Gap of a valence-bond solid of spins 2, 3/2, 5/2 and 3

An infinite chain repeats the sites A, B, C, D, of spins 2, 3/2, 5/2, 3. H = Σhᵢ has P(7/2) on AB, P(3) + P(4) on BC, P(7/2) + P(9/2) + P(11/2) on CD and P(3) + P(4) + P(5) on DA, where P(J) projects two neighbours on total spin J. Bound the bulk gap Δ.

All bounds are rounded outwards (lower ones down, upper ones up). The percentage width comes from the printed bounds, as does the percentage after “at least”, which is rounded down.

The ground state Ω has n = 1, 2, 3, 3 spin-½ singlets on AB, BC, CD, DA, which caps J at 5/2, 2, 5/2, 2, and is unique by the AKLT argument. With x = Sᵢ·Sᵢ₊₁:
AB: J = 1/2, 3/2, 5/2, 7/2 has x = −9/2, −3, −1/2, 3, so h = (2x + 9)(x + 3)(2x + 1)/630
BC: J = 1, 2, 3, 4 has x = −21/4, −13/4, −1/4, 15/4, so h = −(4x + 21)(4x + 13)(x − 5)/1260
CD: J = 1/2, 3/2, 5/2, 7/2, 9/2, 11/2 has x = −10, −17/2, −6, −5/2, 2, 15/2, so h = (x + 10)(2x + 17)(x + 6)(8x² − 86x + 215)/151200
DA: J = 1, 2, 3, 4, 5 has x = −8, −6, −3, 1, 6, so h = (x + 8)(x + 6)(3x² − 26x + 63)/2520

Upper bounds. The single mode ΣuᵢSᵢᶻΩ is orthogonal to Ω. Sᵢᶻ raises a bond's total spin J by at most 1, so the bond costs K|uᵢ − uᵢ₊₁|², with K the product of the top J's probability, the mean squared matrix element and the first penalty. Correlations are ⟨SᵢᶻSⱼᶻ⟩ = (Sᵢ+1)(Sⱼ+1)/3 times −n/(n+2) for each bond between.
bond | J: probability | squared element | K | −n/(n+2)
AB | 1/2: 1/4, 3/2: 2/5, 5/2: 7/20 | 5/2 → 7/2: 8/21 | 2/15 | −1/3
BC | 1: 9/16, 2: 7/16 | 2 → 3: 32/45 | 14/45 | −1/2
CD | 1/2: 1/3, 3/2: 32/75, 5/2: 6/25 | 5/2 → 7/2: 10/7 | 12/35 | −3/5
DA | 1: 3/5, 2: 2/5 | 2 → 3: 6/5 | 12/25 | −3/5
For uᵢ = (−1)ⁱ a cell has energy 7984/1575 and squared norm 5495/141, so Δ ≤ 0.131. Optimizing a plane wave that alters Ω's matrix-product tensors on 1, 2, 3 sites (29, 130, 604 parameters, 2 s) gives Δ ≤ 0.127, 0.0972, 0.0942 at a phase per cell of 0. On 2 sites, waves with Sᶻ = 0, 1, 2 give 0.0972, 0.0972, 0.276.

On three sites the penalized spins of the two bonds overlap by 6j symbols. The lowest sectors of h₁ + h₂ with several states in which both bonds can be penalized:
sites | total spin | bond spins | overlaps | least nonzero level
ABC | 2 | 7/2 × 3,4 | [[3√42/70,√10/70]] | (E − 1)(1225E² − 2450E + 1128) = 0, E = (35 − √97)/35
ABC | 3 | 7/2 × 3,4 | [[3√35/35,1/7]] | (E − 1)(245E² − 490E + 177) = 0, E = (35 − 2√85)/35
ABC | 4 | 7/2 × 3,4 | [[√231/21,√5/7]] | (E − 1)(147E² − 294E + 55) = 0, E = (21 − 2√69)/21
BCD | 2 | 3,4 × 7/2 | [[3√35/35], [1/7]] | (E − 1)(245E² − 490E + 177) = 0, E = (35 − 2√85)/35
BCD | 3 | 3,4 × 7/2,9/2 | [[√210/21,√231/42], [√66/21,√15/42]] | 686E⁴ − 2744E³ + 3591E² − 1694E + 165 = 0, E = 0.1296
BCD | 4 | 3,4 × 7/2,9/2,11/2 | [[√462/63,23√33/198,1/√22], [√22/7,5√77/154,1/√462]] | (E − 1)(E − 2)(294E² − 588E + 253) = 0, E = (42 − √246)/42
CDA | 3/2 | 7/2 × 3,4 | [[3√35/35,1/7]] | (E − 1)(245E² − 490E + 177) = 0, E = (35 − 2√85)/35
CDA | 5/2 | 7/2,9/2 × 3,4,5 | [[29√210/630,13√2/42,√33/63], [√2310/126,√22/42,√3/126]] | (E − 1)(48020E⁴ − 192080E³ + 249557E² − 114954E + 9900) = 0, E = 0.1104
CDA | 7/2 | 7/2,9/2,11/2 × 3,4,5 | [[√7/14,11√165/210,√110/35], [5√14/28,89√330/4620,4√55/385], [√2/6,√(3/770),1/√13860]] | (E − 2)(57624E⁴ − 230496E³ + 333494E² − 205996E + 45375) = 0, E = 0.5390
DAB | 3/2 | 3 × 7/2 | [[√70/35]] | 35E² − 70E + 33 = 0, E = (35 − √70)/35
DAB | 5/2 | 3,4 × 7/2 | [[3√35/35], [1/7]] | (E − 1)(245E² − 490E + 177) = 0, E = (35 − 2√85)/35
DAB | 7/2 | 3,4,5 × 7/2 | [[√231/21], [√165/35], [1/√210]] | (E − 1)²(98E² − 196E + 33) = 0, E = (14 − √130)/14
Over all sectors, listed or not, the nonzero levels are at least 0.2088 on ABC; 0.1295 on BCD; 0.1103 on CDA; 0.1855 on DAB. As H² ≥ Σ(hᵢ + hᵢ₊₁)² − Σhᵢ², and h² is at most its largest weight times h, H² ≥ γH holds with γ, set by CD, equal to 0.1295 + 0.1103 − 1, which is not positive.

Lower bounds. Let εₘ be the least nonzero level of m consecutive terms with open ends. Terms more than 1 apart commute, so their products are ≥ 0, and ‖h‖ ≤ 1. Squaring the block and adding its translates, as Knabe did, then gives Δ ≥ (mεₘ − 1)/(m − 1), which no length below makes positive. More flexibly, a semidefinite program makes Σᵢⱼhᵢhⱼ/(m − |i − j|) − γΣhᵢ/m + Y⊗1 − 1⊗Y ≥ 0 on the block, where Y acts on the excited states of m − 1 terms, within each total spin. Over all translates Y cancels and only distant products are missing, so H² ≥ γH and Δ ≥ γ.
m | largest matrix | εₘ ≥ | its total spin and sites | unknowns in Y | γ | seconds
2 | 5 | 0.1103 | 5/2, CDA | 9 | fails (≈ −0.68) | 0.07
3 | 18 | 0.1036 | 1, BCDA | 152 | fails (≈ −0.020) | 0.5
4 | 92 | 0.1056 | 5/2, BCDAB | 2752 | 0.0808 | 9.6
5 | 462 | 0.1065 | 0, BCDABC | – | not run | 2

What mattered at m = 4. Each version of that inequality is limited by a worst block state (uncertified), whose products at distance 0, 1, … add up to about the best γ, in units of its energy. With Y = 0 it has 34, 49, 13, 4% of its energy on successive terms, whereas Y forces equal shares, on average over where the block starts.
version | % of its energy in the leading parts of h | products by distance | γ
Y = 0 | DA(3): 40, CD(7/2): 32, AB(7/2): 13, DA(4): 9, the rest: 6 | 1.000, −1.247, 0.125, 0.002 | none
no products beyond distance 1 | CD(7/2): 28, DA(3): 21, BC(3): 20, AB(7/2): 17, the rest: 14 | 1.000, −1.224 | none
full | CD(7/2): 36, DA(3): 24, BC(3): 19, AB(7/2): 14, the rest: 7 | 1.0000, −1.0824, 0.1576, 0.0056 | 0.0808

So 0.0808 ≤ Δ ≤ 0.0942, a width of 14% of the upper bound. The bound from the best explicit u above is too high by at least 39%.